Cutting planes from counting electrons and coupling spins: 6 electrons in 5 orbitals of SF⁺ at 3.85 Å

SF⁺, with its nuclei 3.85 Å apart along z. We keep 6 electrons in 5 localized ROHF/cc-pVDZ orbitals of the triplet, and freeze the other 18. Filled in the mean field: 1 = px(F), 2 = σ(S–F). Half filled: 3 = px(S), 4 = py(S). Empty: 5 = σ*(S–F).

H = Σ h_pq E_pq + ½ Σ (pq|rs)(E_pq E_rs − δ_qr E_ps), where E_pq = a_p†a_q + b_p†b_q, and a and b annihilate up and down electrons. Our bounds are for this finite model, defined by these rounded integrals, with h_pq = h_qp, (pq|rs) = (qp|rs) = (rs|pq) and all others zero. All energies are in millihartree.
h11 = −2967, h22 = −2410, h33 = −2126, h44 = −2126, h55 = −2643, h13 = 1, h25 = 389
(11|11) = 948, (11|22) = 392, (11|33) = 135, (11|44) = 135, (11|55) = 582, (22|22) = 375, (22|33) = 325, (22|44) = 325, (22|55) = 398, (33|33) = 510, (33|44) = 453, (33|55) = 251, (44|44) = 510, (44|55) = 251, (55|55) = 500
(12|12) = 16, (15|15) = 29, (23|23) = 17, (24|24) = 17, (25|25) = 251, (34|34) = 29, (35|35) = 10, (45|45) = 10
(11|13) = −1, (11|25) = −330, (22|25) = −30, (33|25) = 146, (44|25) = 146, (55|13) = −1, (55|25) = −169
(12|15) = −22, (13|25) = 1, (23|35) = 13, (24|45) = 13

How far can a lower bound on the energy E of the lowest triplet be raised by linear inequalities that can be derived by hand, with no new matrix conditions? The variational 2-RDM (two-electron reduced density matrix) lower bound, or bootstrap, is a semidefinite program. Its unknowns are the one- and two-body moments (expectation values), and it minimizes ⟨H⟩ under conditions that the true state meets. The moments that it finds, the minimizer, need not be those of any state. They can be taken real, and averaged over spin rotations and the changes of orbitals' signs that leave H unchanged. For an open shell, averaging over rotations makes the program smaller but the bound weaker. We start with the sum rules ⟨N⟩ = 6, ⟨E_pq N⟩ = 6⟨E_pq⟩ and ⟨S²⟩ = 2, and with ⟨O†O⟩ ≥ 0 for every O that removes two electrons (the P condition), adds two (Q) or moves one (G). At each step we try several further conditions, and keep the cheapest that gains at least three quarters as much as the best.

For orbital 1, say, α1 = a1†a1, β1 = b1†b1, n1 = E11, m1 = 2 − n1, q1 = n1 − 1, S1 is its spin, and z1 and s1 project on zero and single occupation. A configuration lists the number of electrons in each orbital. The upper bound comes from a trial state, here the lowest triplet eigenvector, at −10188.085. Its main configurations, with their weights rounded down, are 11112 61.1%, 12111 38.8%. Numbers are computed in floating point unless they are called proved. Proved bounds are rounded outwards. Unproved energies and gains can be off by 1 in their last digit, as we round them so that they add up. Working uses the printed numbers, an expectation value given without working uses the unrounded moments, and a 0 may be a small number rounded.

Step 1. P, Q and G give −10195.724, which leaves a gap of 7.639. We show a few of the moments, rounded, in units of 10⁻⁴. We mostly pick ones that differ a lot from the trial state's, or that a test below depends on.
moment | meaning | trial state | minimizer
m2 | holes in σ(S–F) | 6116 | 7115
m5 | holes in σ*(S–F) | 3884 | 6308
q1 | excess electrons in px(F) | 0 | 3025
s1 | px(F) singly occupied | 10000 | 6972
q1m5 | excess electrons in px(F) times holes in σ*(S–F) | 0 | 2805
E52 | an electron from σ(S–F) to σ*(S–F) | −4874 | −2165
E52q1 | an electron from σ(S–F) to σ*(S–F), times excess electrons in px(F) | 0 | 1125
Against the trial state, the minimizer changes the terms of H that move no electrons by +24.41. Among the others, it saves most on moving an electron from σ(S–F) to σ*(S–F) (−22.66), then a pair from σ(S–F) to σ*(S–F) (−9.05).

To find the numbered tests, we scan thousands of simple inequalities at the minimizer, and pick a few that it breaks, favouring short ones with a large estimated gain. For contrast, we sometimes add one that it meets.

(1) Let F be the part of H on px(F), σ(S–F) and σ*(S–F), with the mean field of electrons outside (1 in orbital 3, 1 in orbital 4), which makes h11 = −2697, h22 = −1777, h55 = −2151, h12 = 0, h15 = 0 and h25 = 668.
Diagonalizing it for each number of electrons and spin that can occur there, and rounding down to eighths, shows that F is at least: (0, 0) 0, (1, ½) −2697, (2, 0) −4479.875, (2, 1) −4569.75, (3, ½) −5549.875, (3, 3/2) −5549, (4, 0) −6333.375, (4, 1) −6332.625, (5, ½) −6685, (6, 0) −6531.
With X = n1 + n2 + n5 − 4, it follows that F ≥ L = −6333.375 − 684 X + 98 X². This is a subsystem constraint.
As plain numbers, the minimizer has ⟨F⟩ = −6306.15, ⟨X⟩ = −0.0398 and ⟨X²⟩ = 0.0768, so ⟨F − L⟩ = −6306.15 + 6333.375 + 684(−0.0398) − 98(0.0768) ≈ −7.52, which is impossible. The trial state gives 0.27.

(2) X = m2 + m5 − 1, or 3 less the electrons in σ(S–F) and σ*(S–F), takes integer values, so X² ≥ X.
⟨X⟩ = ⟨m2 + m5 − 1⟩ = 7115 + 6308 − 10000 = 3423
⟨X²⟩ = ⟨1 − m2 − m5 + 2 z2 + 2 z5 + 2 m2m5⟩ = 10000 − 7115 − 6308 + 2(185) + 2(176) + 2(2159) = 1617
⟨½X(X − 1)⟩ = ½(1617) − ½(3423) = −903, which is impossible. The trial state gives 0.

(3) While px(F) holds one electron, the other orbitals have spin ½ or 3/2, to make 1 in all. Then S1·S = ½(S² + S1² − (S − S1)²) is 1 or −½. So S1·S ≥ −½ s1.
⟨S1·S⟩ = ⟨¾ s1 + S1·S2 + S1·S3 + S1·S4 + S1·S5⟩ = ¾(6972) + (−2928) + (−4280) + (−3970) + (−1502) = −7451
⟨½ s1 + S1·S⟩ = ½(6972) + (−7451) = −3965, which is impossible. The trial state gives 0.5.

A condition's cost is its number of Lagrange multipliers: one for an equation or inequality, and r(r + 1)/2 for each spin block with r rows, which makes 1000 for P, Q and G. Its gain is the rise in the bound when we add it and solve again.
condition | cost | gain
(1) alone | 1 | 1.630
(2) alone | 1 | 0.255
(3) alone | 1 | 0.034
(3) for every choice of orbitals | 5 | 0.034
(2) for every choice of orbitals | 10 | 0.305
We keep (1) alone, and the gap falls to 6.009.

Step 2.
moment | meaning | trial state | minimizer
q1 | excess electrons in px(F) | 0 | 2450
s1 | px(F) singly occupied | 10000 | 7542
q1q3 | excess electrons in px(F) times excess electrons in px(S) | 0 | −573
E52 | an electron from σ(S–F) to σ*(S–F) | −4874 | −2388
E52q1 | an electron from σ(S–F) to σ*(S–F), times excess electrons in px(F) | 0 | 1120

(4) Let F be the part of H on px(F), σ(S–F) and σ*(S–F), with the mean field of electrons outside (1 in orbital 3, 1 in orbital 4), which makes h11 = −2697, h22 = −1777, h55 = −2151, h12 = 0, h15 = 0 and h25 = 668.
Diagonalizing it for each number of electrons and spin that can occur there shows that F is at least: (0, 0) 0, (1, ½) −2697, (2, 0) −4479.875, (2, 1) −4569.75, (3, ½) −5549.875, (3, 3/2) −5549, (4, 0) −6333.375, (4, 1) −6332.625, (5, ½) −6685, (6, 0) −6531.
With X = n1 + n2 + n5 − 4, it follows that F ≥ L = −6334 − 528 X + 177 X².
As plain numbers, the minimizer has ⟨F⟩ = −6314.56, ⟨X⟩ = −0.0154 and ⟨X²⟩ = 0.0846, so ⟨F − L⟩ = −6314.56 + 6334 + 528(−0.0154) − 177(0.0846) ≈ −3.67, which is impossible. The trial state gives 0.89. Mixing in 3.67/4.56 ≈ 80% of the trial state would repair it, so alone it can close at most that much of the gap.

(5) X = β1 + α3 + β3 − 1 takes integer values, so X(X − 1) ≥ 0.
⟨½X(X − 1)⟩ = ⟨1 − β1 − α3 − β3 + β1α3 + β1β3 + α3β3⟩ = 10000 − 6225 − 5038 − 5038 + 4526 + 1451 + 145 = −179, which is impossible. The trial state gives 0.

A triangle inequality says that the probabilities of an occupation pattern on three spin orbitals and of its opposite have a nonnegative sum.
condition | cost | gain
(4) alone | 1 | 0.779
(5) alone | 1 | 0.183
(2) alone | 1 | 0.307
(2) for every choice of orbitals | 10 | 0.432
(5) for every choice of orbitals | 20 | 0.260
all triangle inequalities | 240 | 0.260
The last addition has raised the gain of (2) for every choice of orbitals from 0.305 to 0.432. We keep (4) alone, and the gap falls to 5.230.

Step 3.
moment | meaning | trial state | minimizer
m2 | holes in σ(S–F) | 6116 | 6654
m5 | holes in σ*(S–F) | 3884 | 5658
s1 | px(F) singly occupied | 10000 | 8034
S1·S4 | spin correlation of px(F) and py(S) | −4144 | −1466
E52 | an electron from σ(S–F) to σ*(S–F) | −4874 | −2824

(6) X = m2 + q3 + m5 − 1 takes integer values, so X² ≥ X.
⟨X⟩ = ⟨m2 + q3 + m5 − 1⟩ = 6654 + 180 + 5658 − 10000 = 2492
⟨X²⟩ = ⟨2 − m2 − 2 q3 − m5 + 2 z2 − s3 + 2 z5 + 2 m2q3 + 2 m2m5 + 2 q3m5⟩ = 20000 − 6654 − 2(180) − 5658 + 2(508) − 9785 + 2(836) + 2(110) + 2(314) + 2(−49) = 981
⟨½X(X − 1)⟩ = ½(981) − ½(2492) = −755.5, which is impossible. The trial state gives 0.2.

(7) Let T = S1 + S2 + S3, the spin of px(F), σ(S–F) and px(S), and X = s1 + s2 + s3 − 2. If all are singly occupied, X = 1 and a spin is left over, so T² ≥ ¾. Otherwise X ≤ 0. So T² ≥ ¾X.
⟨T² − ¾X⟩ = ⟨3/2 + 2 S1·S2 + 2 S1·S3 + 2 S2·S3⟩ = 15000 + 2(−3151) + 2(−5198) + 2(1423) = 1148, so it holds. The trial state gives 4581.

condition | cost | gain
(6) alone | 1 | 0.110
(2) alone | 1 | 0.293
(7) for every choice of orbitals | 10 | 0.000
(2) for every choice of orbitals | 10 | 0.413
(6) for every choice of orbitals | 30 | 0.168
all triangle inequalities | 240 | 0.161
We keep (2) for every choice of orbitals, and the gap falls to 4.817.

In one more step we solve with 8 conditions, but the one that we would keep narrows the gap by under 1%. We stop without it.

Erdahl's T1 condition is ⟨O†O + OO†⟩ ≥ 0 for any sum O of products of three annihilators. The three-body terms cancel. T2 is like T1, but for products of a creator followed by two annihilators. T2′ extends T2 by letting each of its two squares add its own single annihilators, on any of the same orbitals, to O.
These three additions cost 12, and close 37% of the gap. Leaving out each addition in turn would lose 0.002, 0.760 and 0.413. For comparison, P, Q and G would leave 7.369 with all of T1 at a cost of 875, or 6.964 with all of T2′ at a cost of 10455. On top of all of T2′, our inequalities would still gain 2.917, so it doesn't imply them all.

For the member of the multiplet with Sz = S, which S₊ annihilates, instead of the average over rotations, P, Q and G alone would cost 2795 and leave an energy gap of 6.139.

For the conditions that we kept, the Lagrange multipliers write H as a constant plus terms with nonnegative expectation values (a sum-of-squares certificate, too long to print). Rounding them and the trial state, checking in exact arithmetic and rounding the result outwards proves −10192.902 ≤ E ≤ −10188.084.
Evaluating the certificate in the trial state shows where the remaining gap is, rounded so as to add up: 0.317 in Q, 4.130 in G, 0.005 in (1) and 0.365 in (4). The other conditions have under 0.001 each.